Which excitation classes a density-matrix bound needs: cyclopropanone (C₃H₄O), (10e, 9o)

The model geometry is C2v, with these bond lengths in Å: C1–O 1.19; C1–C2, C1–C3 1.46; C2–C3 1.54; C2–H1, C2–H2, C3–H3, C3–H4 1.08. Angle: H1–C2–C3 118°. Dihedrals: C1–C2–C3–H3 −108°, O–C1–C2–C3 180°. H is the Coulomb Hamiltonian of 10 electrons in the 9 natural orbitals of a ¹A₁ CASSCF/cc-pVDZ solution, with 10 inner orbitals (5 a₁, 1 a₂, 1 b₁, 3 b₂) kept full. This finite model is defined by its integrals in double precision, and its lower bounds say nothing about the continuum.

Orbitals (C2v labels; main atomic weights):
1 (a₁): on O; O 2s 83%
2 (a₁): σ(C1–C2, C1–C3); C2/C3 2p 49%, C1 2s 34%
3 (a₁): σ(C1–O); O 2p 62%, C1 2p 25%
4 (b₂): σ(C1–C2, C1–C3); C1 2p 48%, C2/C3 2p 43%
5 (b₁): π(C1–O); O 2p 64%, C1 2p 35%
6 (b₁): π*(C1–O); C1 2p 60%, O 2p 34%
7 (a₁): σ*(C–O, C–C); C1 2s 51%, O 2p 16%
8 (b₂): σ*(C1–C2, C1–C3); C1 2p 41%, C2/C3 2p 38%
9 (a₁): σ*(C–O, C–C); C1 2p 45%, C2/C3 2p 19%, C2/C3 2s 11%

The determinant Φ with occupations |222220000⟩ lies at −190.7376 hartree. E is H's lowest singlet eigenvalue, in millihartree (mEh) from there, and −E will be called the correlation energy. If operators are sorted by whether each index is filled or empty in Φ, which classes tighten the lower bound?

Energy bounds are rounded outwards (lower ones down, upper ones up). The gaps and percentages that follow come from the printed numbers.

⟨H⟩ is linear in the one- and two-electron density matrices (the moments), so its minimum under conditions that every state obeys is a lower bound, here certified in interval arithmetic. The minimizing moments are called the optimum. With annihilators a, occupations n = a†a and their total N, ⟨B†B⟩ ≥ 0 for any linear combination B of monomials aa (D), a†a† (Q) or a†a (G). For aaa (T1) or a†aa (T2), the three-electron terms cancel in ⟨B†B + BB†⟩ ≥ 0. The moments are spin-invariant, and obey the sum rules ⟨X(N − 10)⟩ = ⟨XS_z⟩ = 0 for X = 1 or a†a.

Full CI (1,436 ¹A₁ functions) gives a state Ψ with the leading weights |222220000⟩ 0.939, |222202000⟩ 0.023, |221211100⟩ 0.0082, |222020020⟩ 0.0051, |212120110⟩ 0.0048, |212120011⟩ 0.0027 and occupations 1.998, 1.983, 1.979, 1.976, 1.939, 0.063, 0.026, 0.022, 0.014. Ψ proves E ≤ −116.463 and is numerically exact, so a lower bound's gap to that is its own slack. DQG gives E ≥ −130.86 in 0.3 s, a gap of 14.397 mEh, or 12% of the correlation energy.

Write o for an annihilator on the filled orbitals 1, 2, 3, 4 and 5, and v for one on the empty 6, 7, 8 and 9. The column Φ has ⟨B†B⟩, or ⟨B†B + BB†⟩, in Φ for a monomial B on distinct spin orbitals. Moments are uncertified. Barring one class of monomials from the B of DQG gives:
class | monomials | Φ | E ≥ without it | factor on the gap
oo (D) | C(10,2) = 45 | 1 | −133.80 | ×1.20
ov (D) | 10×8 = 80 | 0 | −131.71 | ×1.06
vv (D) | C(8,2) = 28 | 0 | −133.90 | ×1.21
o†o† (Q) | C(10,2) = 45 | 0 | −138.4 | ×1.52
o†v† (Q) | 10×8 = 80 | 0 | −133.57 | ×1.19
v†v† (Q) | C(8,2) = 28 | 1 | −137.4 | ×1.45
o†o (G) | 10×10 = 100 | 0 | −189.8 | ×5.09
o†v (G) | 10×8 = 80 | 0 | −510 | ×27.3
v†o (G) | 8×10 = 80 | 1 | −507 | ×27.1
v†v (G) | 8×8 = 64 | 0 | −199.2 | ×5.75

Without vv, the optimum violates D, for example on orbitals 2 [σ(C1–C2, C1–C3)] and 9 [σ*(C–O, C–C)]. Take B₁ = a₂↓a₂↑ and B₂ = a₉↓a₉↑.
rounded mean of | Ψ | optimum
B₁†B₁ = n₂↑n₂↓ | 0.9863 | 0.9855
B₂†B₂ = n₉↑n₉↓ | 0.0017 | 0.0009
B₁†B₂ = a†₂↑a†₂↓a₉↓a₉↑ | −0.0250 | −0.0604
In the last column the cross term's size exceeds the Cauchy–Schwarz limit √(0.9855×0.0009) = 0.0298. For B = B₁ + 11B₂, ⟨B†B⟩ = 0.9855 + 121×0.0009 − 22×0.0604 = −0.2344, against 0.6420 in Ψ.

Without o†o†, the optimum violates Q, for example on orbitals 4 [σ(C1–C2, C1–C3)], 5 [π(C1–O)] and 6 [π*(C1–O)]. Take B₁ = a†₆↑a†₆↓, B₂ = a†₅↑a†₅↓ and B₃ = a†₄↑a†₄↓.
rounded mean of | Ψ | optimum
B₁†B₁ = (1−n₆↑)(1−n₆↓) = 1 − n₆↑ − n₆↓ + n₆↑n₆↓ | 0.962 | 0.956
B₂†B₂ = (1−n₅↑)(1−n₅↓) = 1 − n₅↑ − n₅↓ + n₅↑n₅↓ | 0.024 | 0.023
B₃†B₃ = (1−n₄↑)(1−n₄↓) = 1 − n₄↑ − n₄↓ + n₄↑n₄↓ | 0.007 | 0.005
B₁†B₂ = a₆↓a₆↑a†₅↑a†₅↓ = a†₅↑a†₅↓a₆↓a₆↑ | −0.149 | −0.163
B₁†B₃ = a₆↓a₆↑a†₄↑a†₄↓ = a†₄↑a†₄↓a₆↓a₆↑ | −0.005 | −0.031
B₂†B₃ = a₅↓a₅↑a†₄↑a†₄↓ = a†₄↑a†₄↓a₅↓a₅↑ | 0.001 | −0.015
For B = B₁ + 4B₂ + 3B₃, the last column gives ⟨B†B⟩ = 0.956 + 16×0.023 + 9×0.005 − 8×0.163 − 6×0.031 − 24×0.015 = −0.481, against 0.211 in Ψ.

Without o†v, the optimum violates G, for example on orbitals 4 [σ(C1–C2, C1–C3)], 5 [π(C1–O)], 6 [π*(C1–O)] and 8 [σ*(C1–C2, C1–C3)]. Take B₁ = a†₆↑a₅↑, B₂ = a†₅↓a₆↓ and B₃ = a†₄↑a₈↑.
rounded mean of | Ψ | optimum
B₁†B₁ = n₅↑(1−n₆↑) = n₅↑ − n₅↑n₆↑ | 0.967 | 0.936
B₂†B₂ = (1−n₅↓)n₆↓ = n₆↓ − n₅↓n₆↓ | 0.029 | 0.062
B₃†B₃ = (1−n₄↑)n₈↑ = n₈↑ − n₄↑n₈↑ | 0.009 | 0.059
B₁†B₂ = a†₅↑a₆↑a†₅↓a₆↓ = a†₅↑a†₅↓a₆↓a₆↑ | −0.149 | −0.238
B₁†B₃ = a†₅↑a₆↑a†₄↑a₈↑ = −a†₄↑a†₅↑a₈↑a₆↑ | 0.003 | 0.233
B₂†B₃ = a†₆↓a₅↓a†₄↑a₈↑ = −a†₄↑a†₆↓a₈↑a₅↓ | −0.001 | 0.000
For B = B₁ + 2B₂ − 2B₃, the last column gives ⟨B†B⟩ = 0.936 + 4×0.062 + 4×0.059 − 4×0.238 − 4×0.233 − 8×0.000 = −0.464, against 0.519 in Ψ.

Now add one three-index class to DQG. An eigenvalue is the least value of a condition's mean square over B with coefficients of norm 1, here at the DQG optimum (– if above −10⁻⁵).
class | monomials | Φ | eigenvalue | E ≥ | gap closed
ooo (T1) | C(10,3) = 120 | 1 | – | −130.86 | 0%
oov (T1) | C(10,2)×8 = 360 | 0 | −0.0043 | −126.91 | 27%
ovv (T1) | 10×C(8,2) = 280 | 0 | −0.0060 | −128.06 | 19%
vvv (T1) | C(8,3) = 56 | 1 | – | −130.86 | 0%
o†oo (T2) | 10×C(10,2) = 450 | 0 | −0.0023 | −130.40 | 3.2%
o†ov (T2) | 10×10×8 = 800 | 0 | −0.0054 | −126.29 | 32%
o†vv (T2) | 10×C(8,2) = 280 | 1 | – | −130.86 | 0%
v†oo (T2) | 8×C(10,2) = 360 | 1 | – | −130.86 | 0%
v†ov (T2) | 8×10×8 = 640 | 0 | −0.0048 | −127.48 | 23%
v†vv (T2) | 8×C(8,2) = 224 | 0 | −0.00059 | −130.85 | 0.1%

Within o†ov, the DQG optimum violates T2, for example on orbitals 2 [σ(C1–C2, C1–C3)], 3 [σ(C1–O)] and 7, 9 [σ*(C–O, C–C)]. Take B₁ = a†₂↑a₉↑a₃↑ and B₂ = a†₂↑a₇↑a₃↑ (braces are anticommutators).
rounded mean of | Ψ | DQG
{B₁†, B₁} = (1−n₂↑)n₃↑n₉↑ + n₂↑(1−n₃↑)(1−n₉↑) = n₂↑ − n₂↑n₃↑ − n₂↑n₉↑ + n₃↑n₉↑ | 0.0095 | 0.0065
{B₂†, B₂} = (1−n₂↑)n₃↑n₇↑ + n₂↑(1−n₃↑)(1−n₇↑) | 0.0072 | 0.0035
{B₁†, B₂} = [(1−n₂↑)n₃↑ − n₂↑(1−n₃↑)]a†₉↑a₇↑ = −(n₂↑ − n₃↑)a†₉↑a₇↑ | −0.0064 | −0.0060
In the last column the cross term's size exceeds the Cauchy–Schwarz limit √(0.0065×0.0035) = 0.0048. For B = B₁ + B₂, ⟨B†B + BB†⟩ = 0.0065 + 0.0035 − 2×0.0060 = −0.0020, against 0.0039 in Ψ. Alone, this 2×2 block gives E ≥ −130.78, closing 0.6% of the gap.

Two classes in the same B also bring their cross terms. The best six of the 21 pairs within T1 or T2:
pair | their separate shares | E ≥ | gap closed
o†oo with v†ov | 3.2% and 23% | −123.17 | 53%
o†ov with v†vv | 32% and 0.1% | −123.44 | 52%
o†ov with v†ov | 32% and 23% | −124.14 | 47%
o†ov with v†oo | 32% and 0% | −124.15 | 47%
ooo with ovv | 0% and 19% | −124.61 | 43%
oov with ovv | 27% and 19% | −124.77 | 42%

Across o†oo and v†ov, the DQG optimum violates T2, for example on orbitals 2, 4 [σ(C1–C2, C1–C3)] and 8 [σ*(C1–C2, C1–C3)]. Take B₁ = a†₈↓a₈↑a₄↑ and B₂ = a†₂↓a₄↑a₂↑.
rounded mean of | Ψ | DQG
{B₁†, B₁} = n₄↑n₈↑(1−n₈↓) + (1−n₄↑)(1−n₈↑)n₈↓ = n₈↓ + n₄↑n₈↑ − n₄↑n₈↓ − n₈↑n₈↓ | 0.0027 | 0.0016
{B₂†, B₂} = n₂↑(1−n₂↓)n₄↑ + (1−n₂↑)n₂↓(1−n₄↑) | 0.0019 | −0.0003
{B₁†, B₂} = −[n₄↑ + (1−n₄↑)]a†₂↓a†₈↑a₈↓a₂↑ = −a†₂↓a†₈↑a₈↓a₂↑ | −0.0011 | −0.0019
The last column's −0.0003 for B₂ is already impossible, and the cross term makes it worse. For B = B₁ + B₂, ⟨B†B + BB†⟩ = 0.0016 − 0.0003 − 2×0.0019 = −0.0025, against 0.0024 in Ψ. Alone, this 2×2 block gives E ≥ −130.76, closing 0.7% of the gap.

Across o†ov and v†vv, the DQG optimum violates T2, for example on orbitals 3 [σ(C1–O)], 4 [σ(C1–C2, C1–C3)], 5 [π(C1–O)], 6 [π*(C1–O)], 7 [σ*(C–O, C–C)], 8 [σ*(C1–C2, C1–C3)] and 9 [σ*(C–O, C–C)]. Take B₁ = a†₆↓a₈↑a₇↑, B₂ = a†₅↓a₉↑a₄↑ and B₃ = a†₅↓a₈↑a₃↑, with {B₁†, B₂} = 0.
rounded mean of | Ψ | DQG
{B₁†, B₁} = (1−n₆↓)n₇↑n₈↑ + n₆↓(1−n₇↑)(1−n₈↑) = n₆↓ − n₆↓n₇↑ − n₆↓n₈↑ + n₇↑n₈↑ | 0.0271 | 0.0278
{B₂†, B₂} = n₄↑(1−n₅↓)n₉↑ + (1−n₄↑)n₅↓(1−n₉↑) | 0.0110 | 0.0115
{B₃†, B₃} = n₃↑(1−n₅↓)n₈↑ + (1−n₃↑)n₅↓(1−n₈↑) | 0.0066 | 0.0032
{B₁†, B₃} = [n₈↑ + (1−n₈↑)]a†₅↓a†₇↑a₆↓a₃↑ = a†₅↓a†₇↑a₆↓a₃↑ | −0.0075 | −0.0085
{B₂†, B₃} = [(1−n₅↓) + n₅↓]a†₄↑a†₉↑a₈↑a₃↑ = a†₄↑a†₉↑a₈↑a₃↑ | 0.0034 | 0.0052
For B = B₁ − B₂ + 3B₃, the last column gives ⟨B†B + BB†⟩ = 0.0278 + 0.0115 + 9×0.0032 − 6×0.0085 − 6×0.0052 = −0.0141, against 0.0321 in Ψ. Alone, this 3×3 block gives E ≥ −130.84, closing 0.1% of the gap.

From the best pair, classes are added according to the eigenvalue that they expose at the last optimum.
added | eigenvalue | spin-adapted operators | E ≥ | gap over −E | DQG gap closed | seconds
o†oo, v†ov | −0.0062 | 415 | −123.17 | 5.8% | 53% | 0.9
o†vv | −0.0046 | 525 | −119.98 | 3.0% | 76% | 1.3
o†ov | −0.0017 | 825 | −118.61 | 1.8% | 85% | 3.2
v†vv | −0.00040 | 913 | −117.547 | 0.93% | 92% | 4.8
v†oo | −0.00017 | 1053 | −116.845 | 0.33% | 97% | 5.0
ooo, oov, ovv, vvv | not calculated | 1377 | −116.845 | 0.33% | 97% | 6.7

With 30% of the operators, o†oo and v†ov bring 55% of what all of T1 and T2 bring.